Ground-state bootstrap of a Kerr oscillator with one- and three-photon driving

A bosonic mode a has, with no cut-off on the number of quanta,
  H = a†²a² + (a† + a) − 0.5(a†³ + a³).
Bound its lowest eigenvalue E₀ on both sides.

Bounds, including derived ones, are rounded outwards (lower ones down, upper ones up). Widths and growth factors come from the printed numbers, and keep two significant digits.

Means are taken in a ground state, averaged over complex conjugation, so they are real. The equation of motion is
  [a, H] = 2a†a² − 1.5a†² + 1
For y(m, n) = ⟨a†ᵐaⁿ⟩, stationarity is the recursion
  2(m − n) y(m + 1, n + 1) + 1.5n y(m + 2, n − 1) − 1.5m y(m − 1, n + 2) + (m − n)(m + n − 1) y(m, n) + 1.5n(n − 1) y(m + 1, n − 2) − n y(m, n − 1) + m y(m − 1, n) − 1.5m(m − 1) y(m − 2, n + 1) + 0.5n(n − 2)(n − 1) y(m, n − 3) − 0.5m(m − 2)(m − 1) y(m − 3, n) = 0
Some of its first cases, as ⟨[O, H]⟩ = 0, are
  O = a: 2⟨a†a²⟩ − 1.5⟨a²⟩ + 1 = 0
  O = a²: 4⟨a†a³⟩ − 3⟨a†a²⟩ + 2⟨a²⟩ − ⟨a⟩ = 0
  O = a†a²: 2⟨a†²a³⟩ + 1.5⟨a⁴⟩ − 3⟨a†a³⟩ + 2⟨a†a²⟩ − 4⟨a²⟩ + 2⟨a†a⟩ = 0
  O = a³: 6⟨a†a⁴⟩ − 4.5⟨a†²a²⟩ + 6⟨a³⟩ + 3⟨a²⟩ − 9⟨a†a⟩ − 3 = 0
No operator lowers the ground energy, so ⟨O†[H, O]⟩ ≥ 0:
  O = a: −2⟨a†²a²⟩ + 1.5⟨a³⟩ − ⟨a⟩ ≥ 0
  O = a†: 2⟨a†²a²⟩ − 1.5⟨a³⟩ + 4⟨a†a⟩ + ⟨a⟩ ≥ 0
  O = a†a: 4.5⟨a³⟩ − ⟨a⟩ ≥ 0
  O = a²: −4⟨a†³a³⟩ + 3⟨a†a⁴⟩ − 2⟨a†²a²⟩ + 3⟨a³⟩ − 2⟨a†a²⟩ ≥ 0
  O = a†²: 4⟨a†³a³⟩ − 3⟨a†a⁴⟩ + 26⟨a†²a²⟩ − 9⟨a³⟩ + 2⟨a†a²⟩ + 32⟨a†a⟩ + 4⟨a⟩ + 4 ≥ 0

For a short certificate, H equals −2.05 + v†Gv, where the positive pivots of G's Gaussian elimination show that it is a sum of squares:
  v = (a², a†a, a, a†, 1), G = [0.838, 0, 0.342, −0.5, 0.051; 0, 0.162, −0.2422, −0.0998, −0.518; 0.342, −0.2422, 0.511, −0.051, 0.805; −0.5, −0.0998, −0.051, 0.363, 0.2948; 0.051, −0.518, 0.805, 0.2948, 1.687], pivots ≈ 0.84, 0.16, 0.0093, 0.0016, 0.015
So E₀ ≥ −2.05.

By themselves, squares O†O with O above degree 2 add nothing, since their leading terms can't cancel. They count in the rows that impose both ⟨O†O⟩ ≥ 0 and ⟨O†[H, O]⟩ ≥ 0. The table has the least and greatest ⟨H⟩ that the constraints allow, for all O up to a degree, from exactly checked semidefinite duals. The width between them is relative to 0.646, the best upper bound's gain over the best coherent state, whose energy is about −1.153.

constraints | free moments | lower | upper | width | seconds
squares only | 8 | −1.949 | none | — | 0.01
both, degree 2 | 8 | −1.949 | −0.774 | 1.8 | 0.03
both, degree 3 | 11 | −1.8016 | −1.630 | 0.27 | 0.05
both, degree 4 | 14 | −1.79882033 | −1.7988182 | 3.3×10⁻⁶ | 0.08
both, degree 5 | 17 | −1.798820108 | −1.798820107 | 1.5×10⁻⁹ | 0.2

A trial state with 70 oscillator states gives E₀ ≤ −1.798820107. With constraints left out at degree 4, each bound's distance from the opposite end of the best interval, [−1.798820108, −1.798820107], grows by the factor in brackets:

restriction | lower | upper
O above degree 2 only annihilates | −1.865 (×3.0×10⁵) | −1.387 (×2.2×10⁵)
O above degree 2 has at most one creation operator | −1.79970 (×3900) | −1.7966 (×1200)
⟨O†[H, O]⟩ ≥ 0 only to degree 3, stationarity kept | −1.7988226 (×11) | −1.798805 (×7.9)
⟨O†O⟩ only to degree 3 | −1.8004 (×7100) | −1.775 (×12000)

With ⟨H⟩ at most the trial state's energy, the constraints bound other means, beside uncertified values.

mean of | certified at degree 4 | an optimum with squares only
a†a | [1.05701, 1.05702] | 1.28
a†²a² | [0.86693, 0.86694] | 1.16
a† + a | [−1.58187, −1.58186] | −1.64
a†² + a² | [−0.12477, −0.12476] | −0.34

The best coherent state, rounded to a = −0.6 − 0.7i, gives E₀ ≤ −1.143. On the Fock states |0⟩, |1⟩, |2⟩, |4⟩, |5⟩,
  H = [0, 1, 0, 0, 0; 1, 0, √2, −√6, 0; 0, √2, 2, 0, −√15; 0, −√6, 0, 12, √5; 0, 0, −√15, √5, 20],
and the vector (−0.57, 1, −0.49, 0.2, −0.11) gives E₀ ≤ −1.743. The ratio ⟨a†²a²⟩/⟨a†a⟩² is in [0.7759, 0.7760], so the number distribution is narrower than Poisson's. The variance of a + a† is in [0.4869, 0.4870], below the vacuum's 1.